Two-sided bounds for a Dirac particle in the Deutsch potential

In the continuum in two dimensions (ħ = c = 1, unit mass), the radial Dirac equations are G′ + κG/r = (1 + E − V)F and F′ − κF/r = (1 − E + V)G, with V = −1.5(1 − e^(−r))/r. Bound the lowest level above −1 for κ = −1/2, κ = −3/2 and κ = 1/2. Errors are relative to the binding energy 1 − E.

Bounds are rounded outwards (lower ones down, upper ones up). Errors come from the printed numbers.

Eliminating F shows that Q = ∫[(G′ + κG/r)²/(1 + E − V) + (1 − E + V)G²] dr vanishes on an eigenfunction. Its denominator is positive for E > −1, as V ≤ 0. Completing the square with any guess y(r) for −F/G gives Q ≥ ∫(1 + y²)(L − E)G² dr, where L = V + (1 − y² + y′ − 2κy/r)/(1 + y²). So E ≥ inf L. Since Q falls as E rises, any G with Q < 0 at a trial energy under 1 puts a level below it (Talman's minimax). Averages are taken in G². From a simple start, and with coefficients from convex optimization, each step adds the term that does best and can be rounded and proved in interval arithmetic, with near ties going to the shorter formula. A few of the others, picked by rank, are compared with it, using unrounded and uncertified optima. The tables give L at a few radii, the lower bound's error, and the time to round and prove it. Errors are measured from the middle of a validated node count's interval.

Take κ = −1/2.
1. With y = 0.3, L = V + (0.91 + 0.3/r)/1.09 ≥ 0.146, tightest at r ≈ 0.78.
2. Adding r/√(4 + r²) removes 92% of the error. That gain would be 98% as large with e^(−0.5r) and 48% with r/(5 + r). With y = 0.06 + 0.487r/√(4 + r²), y′ + y/r = 0.06/r + 0.487(8 + r²)/(4 + r²)^(3/2) and L ≥ 0.318, tightest at r ≈ 0.47 and 2.0.
3. Adding r e^(−2r) removes 76% of the error. That gain would be 87% as large with 1/(2 + r) and 42% with e^(−r). The constant drops out. With y = 0.55r/√(4 + r²) + 0.157r e^(−2r), y′ + y/r = 0.55(8 + r²)/(4 + r²)^(3/2) + 0.314(1 − r)e^(−2r) and L ≥ 0.3291, tightest at r ≈ 0.50 and 1.8.
4. Adding r/(2 + r) removes 76% of the error. That gain would be 30% as large with r/√(0.04 + r²) and under 1% with e^(−2r). With y = 0.202r/√(4 + r²) + 0.064r e^(−2r) + 0.506r/(2 + r), y′ + y/r = 0.202(8 + r²)/(4 + r²)^(3/2) + 0.128(1 − r)e^(−2r) + 0.506(4 + r)/(2 + r)² and L ≥ 0.33173, tightest at r ≈ 0.51 and 1.7.
A node count gives 0.3325748 < E < 0.3325749.
step | L(0.1) | L(0.57) | L(1.3) | L(2.3) | L(4) | error | time
1 | 2.160 | 0.174 | 0.207 | 0.368 | 0.536 | 28% | 20 ms
2 | 0.637 | 0.320 | 0.325 | 0.320 | 0.354 | 2.2% | 80 ms
3 | 0.3481 | 0.3293 | 0.3310 | 0.3311 | 0.3605 | 0.52% | 0.2 s
4 | 0.33451 | 0.33179 | 0.33196 | 0.33275 | 0.33991 | 0.13% | 0.4 s
G = √r e^(−0.66r) has ⟨V⟩ = −99/116 ≈ −0.85345 and ⟨0.66²/(1.348 − V)⟩ ≈ 0.20113, whose sum is below −0.652, so E ≤ 0.348 (2.3%). G = √r e^(−0.885√(r² + 1)) has ⟨V⟩ ≈ −0.87577152 and ⟨(0.885r/√(1 + r²))²/(1.332667 − V)⟩ ≈ 0.20843783, whose sum is below −0.667333, so E ≤ 0.332667 (0.014%). The Schrödinger equation gives about 0.33725, rest mass included, which these bounds exclude even without the node count.

Take κ = −3/2.
1. With y = 0.33, L = V + (0.8911 + 0.99/r)/1.1089 ≥ 0.601, tightest at r ≈ 2.0.
2. Adding e^(−0.5r) removes 94% of the error. That gain would be 98% as large with r e^(−0.2r). With y = 0.416 − 0.343e^(−0.5r), y′ + 3y/r = 1.248/r + 0.1715(r − 6)e^(−0.5r)/r and L ≥ 0.655, tightest at r ≈ 1.6 and 5.1.
3. Adding r/√(1 + r²) removes 83% of the error. That gain would be 95% as large with r/(0.25 + r²). With y = 0.326 − 0.319e^(−0.5r) + 0.0855r/√(1 + r²), y′ + 3y/r = 0.978/r + 0.1595(r − 6)e^(−0.5r)/r + 0.0855(4 + 3r²)/(1 + r²)^(3/2) and L ≥ 0.65786, tightest at r ≈ 1.7 and 4.4.
A node count gives 0.658434 < E < 0.658435.
step | L(0.7) | L(1.6) | L(2.7) | L(4.2) | L(7) | error | time
1 | 1.000 | 0.613 | 0.616 | 0.664 | 0.717 | 17% | 10 ms
2 | 0.7045 | 0.6550 | 0.6570 | 0.6556 | 0.6570 | 1.0% | 0.1 s
3 | 0.66265 | 0.65795 | 0.65838 | 0.65788 | 0.66126 | 0.17% | 0.2 s
G = r^(3/2) e^(−0.68r) has ⟨V⟩ = −112931/205379 ≈ −0.549866 and ⟨0.68²/(1.6611 − V)⟩ ≈ 0.210954, whose sum is below −0.3389, so E ≤ 0.6611 (0.78%). G = r^(3/2) e^(−0.749√(r² + 1)) has ⟨V⟩ ≈ −0.55587603 and ⟨(0.749r/√(1 + r²))²/(1.658535 − V)⟩ ≈ 0.21441047, whose sum is below −0.341465, so E ≤ 0.658535 (0.029%).

Take κ = 1/2.
1. With y = −0.65/r + 0.23, y′ − y/r = 1.3/r² − 0.23/r and L ≥ 0.539, tightest at r ≈ 1.8.
2. Adding e^(−0.5r) removes 98% of the error. That gain would be 96% as large with r e^(−0.2r). With y = −0.641/r + 0.37 − 0.4426e^(−0.5r), y′ − y/r = 1.282/r² − 0.37/r + 0.2213(2 + r)e^(−0.5r)/r and L ≥ 0.6191, tightest at r ≈ 1.1 and 3.4.
3. Adding 1/(2 + r) removes 95% of the error. That gain would be 76% as large with r/(25 + r²). With y = −0.6408/r + 0.469 − 0.1751e^(−0.5r) − 0.7921/(2 + r), y′ − y/r = 1.2816/r² − 0.469/r + 0.08755(2 + r)e^(−0.5r)/r + 1.5842(1 + r)/(r(2 + r)²) and L ≥ 0.620875, tightest at r ≈ 0.42, 1.5 and 4.1.
A node count gives 0.6209639 < E < 0.6209640.
step | L(0.3) | L(1.2) | L(2.3) | L(3.8) | L(6) | error | time
1 | 1.004 | 0.598 | 0.553 | 0.637 | 0.719 | 22% | 0.1 s
2 | 0.6390 | 0.6192 | 0.6204 | 0.6194 | 0.6300 | 0.49% | 0.2 s
3 | 0.620923 | 0.620908 | 0.620968 | 0.620897 | 0.621589 | 0.023% | 0.4 s
G = r^(3/2) e^(−0.75r) has ⟨V⟩ ≈ −0.588000 and ⟨(2/r − 0.75)²/(1.6231 − V)⟩ ≈ 0.211069, whose sum is below −0.3769, so E ≤ 0.6231 (0.56%). G = r^(3/2) e^(−0.807√(r² + 0.64)) has ⟨V⟩ ≈ −0.59163219 and ⟨(2/r − 0.807r/√(0.64 + r²))²/(1.621038 − V)⟩ ≈ 0.21266919, whose sum is below −0.378962, so E ≤ 0.621038 (0.020%).

Without the node counts, the best bounds above put E(−3/2) − E(−1/2) between 0.3251 and 0.3269, and E(1/2) − E(−3/2) between −0.03766 and −0.03682, which fixes the sign of this spin–orbit splitting.